Weighted clusters for the SU(3) Heisenberg model on the J₁–J₂ square lattice, J = (1, 1)

SU(3) spins, each with three colours, sit on the infinite J₁–J₂ square lattice. Its 2D cell has one site (A), and A(1,0) is A shifted by (1,0) cells. Each cell's four bonds form two symmetry classes:
class 1, J₁ = 1: A–A(1,0), A–A(0,1) (first neighbours, making a connected net)
class 2, J₂ = 1: A–A(1,1), A–A(1,−1) (second neighbours, making separate nets)
H = Σ J Pᵢⱼ counts each bond once. Pᵢⱼ swaps two sites' colours. Bound the ground-state energy per site, e.

Bounds are rounded outwards (lower ones down, upper ones up), and a tiny safety margin can shift even round values. Unless stated otherwise, gaps and percentages come from the printed numbers.

Let p₁, p₂ be the means of ⟨P⟩ over each class. Then e = 2p₁ + 2p₂. The contents of Young diagrams with at most three rows show 4p₁ + 4p₂ ≥ −2 on an eight-arm star. Multiplying by 0.5 gives e ≥ −1.0000.

Any state bounds e from above. These repeat a unit along the given cell vectors, perhaps with commuting or disjoint gates on top, so that interval arithmetic can evaluate them on the infinite lattice.
optimized unit | repeated by | e ≤
four unentangled spins | (2,0) (0,2) | 0.4 + 10⁻⁶
one 10-site cluster | (3,2) (2,−2) | −0.0943
one 10-site and one 6-site cluster joined by five 3-site gates | (4,0) (1,4) | −0.1291

For Anderson's cluster bound, spread one cell's total couplings, 2 for p₁ and 2 for p₂, over the matching terms in a cluster, to make an operator W. Averaged over its symmetry copies, ⟨W⟩ = e in the ground state, so e ≥ λ for its lowest eigenvalue λ. The weights can be tuned, and other terms added with weights that cancel over equivalent places, since neither changes that average. These are five of 38 clusters tried with tuned weights, each the best trade-off of bound and simplicity in its size range, except III, picked as a weaker contrast:
I, a tetrahedron with one of its twelve neighbours: A, A(1,0), A(0,−1), A(1,−1), A(−1,−2)
II, A with six of its eight neighbours: A, A(−1,0), A(1,0), A(0,1), A(0,−1), A(−1,1), A(−1,−1)
III, a tetrahedron with four of its twelve neighbours: A, A(1,0), A(0,−1), A(1,−1), A(−1,1), A(2,1), A(−1,−2), A(2,−2)
IV, A with its eight neighbours: A, A(1,0), A(−1,0), A(0,1), A(0,−1), A(1,1), A(1,−1), A(−1,1), A(−1,−1)
V, a triangle with eight of its twelve neighbours: A, A(1,0), A(0,−1), A(1,−1), A(−1,1), A(−1,0), A(0,1), A(1,1), A(−1,−1), A(2,−1), A(1,−2)

The table has certified lower bounds on e, with the number of free weights in brackets. The gap is from a row's best bound to the best trial state's energy, relative to 1.4624, that state's depth below the infinite-temperature energy 4/3.
cluster | sites | bonds by class | equal weights | tuned weights | added pair terms | added three-site terms | gap | seconds
I | 5 | 4+3 | −1.8165 | −1.5001 (3) | none free | −1.5001 (5) | 94% | 0.2
II | 7 | 8+6 | −1.4005 | −1.0758 (6) | −1.0597 (9) | −0.9909 (23) | 59% | 0.5
III | 8 | 4+6 | −1.5716 | −1.3213 (1) | none free | none free | 82% | 0.3
IV | 9 | 12+8 | −1.1980 | −0.7273 (2) | −0.7254 (3) | −0.6557 (9) | 36% | 2
V | 11 | 14+11 | −1.1547 | −0.7135 (13) | −0.6963 (23) | not run | 39% | 14
On IV, tuned weights close 44% of the gap from −1.1980, added pair terms 0.18% and added three-site terms 6.5%. The 7 sites of II beat the 8 of III by 0.3304.

Number the sites of V from 1 to 11. Each row's terms share its weight evenly.
for | terms | equal weight | mean in a ground state of that W | tuned weight
p₁ | 1–2, 1–3 | 2/7 | 0.061 | 0.71
p₁ | 1–6, 1–7 | 2/7 | 0.289 | 0.654
p₁ | 2–4, 3–4 | 2/7 | −0.035 | 0.17
p₁ | 2–8, 3–9 | 2/7 | −0.547 | 0.168
p₁ | 4–10, 4–11 | 2/7 | −0.775 | 0.025
p₁ | 5–6, 5–7 | 2/7 | −0.736 | 0.13
p₁ | 6–9, 7–8 | 2/7 | −0.143 | 0.143
p₂ | 1–4 | 2/11 | 0.033 | 0.357
p₂ | 1–5 | 2/11 | −0.162 | 0.34
p₂ | 1–8, 1–9 | 4/11 | −0.588 | 0.708
p₂ | 2–3 | 2/11 | −0.186 | 0.148
p₂ | 2–7, 3–6 | 4/11 | −0.082 | 0.236
p₂ | 2–10, 3–11 | 4/11 | −0.256 | 0.085
p₂ | 6–7 | 2/11 | −0.587 | 0.106
p₂ | 10–11 | 2/11 | −0.632 | 0.02
Equal weights let p₁ be −0.775 on 4–10 but 0.289 on the equivalent 1–6. Tuning gives these two terms the weights 0.013 and 0.33, and both means become −0.085 in a mixture of the tuned W's lowest states. For the Young diagrams [4,4,3], [5,3,3], [5,4,2], [6,3,2], [5,5,1], W's lowest levels are −0.7136, −0.7134, −0.7133, −0.6881, −0.6789, and no other sector goes below the least of them. With these rounded weights, interval Cholesky factorization proves W ≥ −0.7137, so e ≥ −0.7137. The table's −0.7135 comes from a separate certificate, with the weights tuned to seven decimals.

That optimum still tells apart operators that the lattice makes equivalent. Added terms equalize the sets (a), (b) and (c) in turn.
set | added terms | mean just before its turn | weight
(a) | P on 1–10, 1–11 | 0.669 | −0.0525
(a) | P on 2–5, 3–5 | 0.536 | 0.0279
(a) | P on 2–9, 3–8 | 0.556 | 0.0507
(a) | P on 4–6, 4–7 | 0.548 | 0.039
(a) | P on 6–8, 7–9 | 0.521 | 0.0162
(a) | P on 8–10, 9–11 | 0.214 | −0.0813
(b) | P on 2–6, 3–7 | 0.615 | 0.0603
(b) | P on 2–11, 3–10 | 0.487 | −0.0254
(b) | P on 4–8, 4–9 | 0.551 | −0.0146
(b) | P on 5–8, 5–9 | 0.565 | −0.0203
(c) | P on 4–5 | 0.209 | 0.0126
(c) | P on 6–11, 7–10 | −0.056 | −0.0203
(c) | P on 8–9 | 0.216 | 0.0077
The 15 earlier weights are now 0.7256, 0.6584, 0.1643, 0.1661, 0.04, 0.124, 0.1216, 0.3668, 0.3387, 0.7276, 0.1517, 0.236, 0.0719, 0.1021, 0.0052. With this rounding, W ≥ −0.6963, so e ≥ −0.6963, a gain of 0.0174. With unrounded weights, the three steps bring 74%, 9% and 17% of the gain.

The best lower bound is the table's entry for IV with added three-site terms, whose certificate isn't printed. So −0.6557 ≤ e ≤ −0.1291, which is 0.5291 to 1.0557 below the unentangled state's 0.4. Diagonalizing 10 sites with periods (3,−1) (1,3) gives an uncertified −0.2000.
uncertified mean | optimum of cluster IV | best trial state | difference × coefficient in e
p₁ | −0.0376 | −0.0509 | −0.0266
p₂ | −0.2902 | −0.0137 | 0.5530
The last column adds up to 0.5264, which differs from cluster IV's gap of 0.5266 owing to rounding.

Retuning cluster IV, without added terms, at other values of J₂ gives these bounds, beside its uncertified means:
J₂ | e ≥ | p₁ | p₂
0.25 | −0.6886 | −0.45 | 0.42
0.5 | −0.5860 | −0.32 | 0.06
0.75 | −0.6096 | −0.18 | −0.16
1.25 | −0.8922 | 0.01 | −0.36
1.5 | −1.0878 | 0.08 | −0.41
2 | −1.5312 | 0.16 | −0.46
Used as a trial state at another J₂, the original ground state has energy e + (2p₂)(J₂ − 1), which can't be below that row's bound. Since e ≤ −0.1291, J₂ = 2 gives p₂ ≥ (−1.5312 + 0.1291)/2 ≥ −0.702 and J₂ = 0.25 gives p₂ ≤ (−0.6886 + 0.1291)/(−1.5) ≤ 0.373.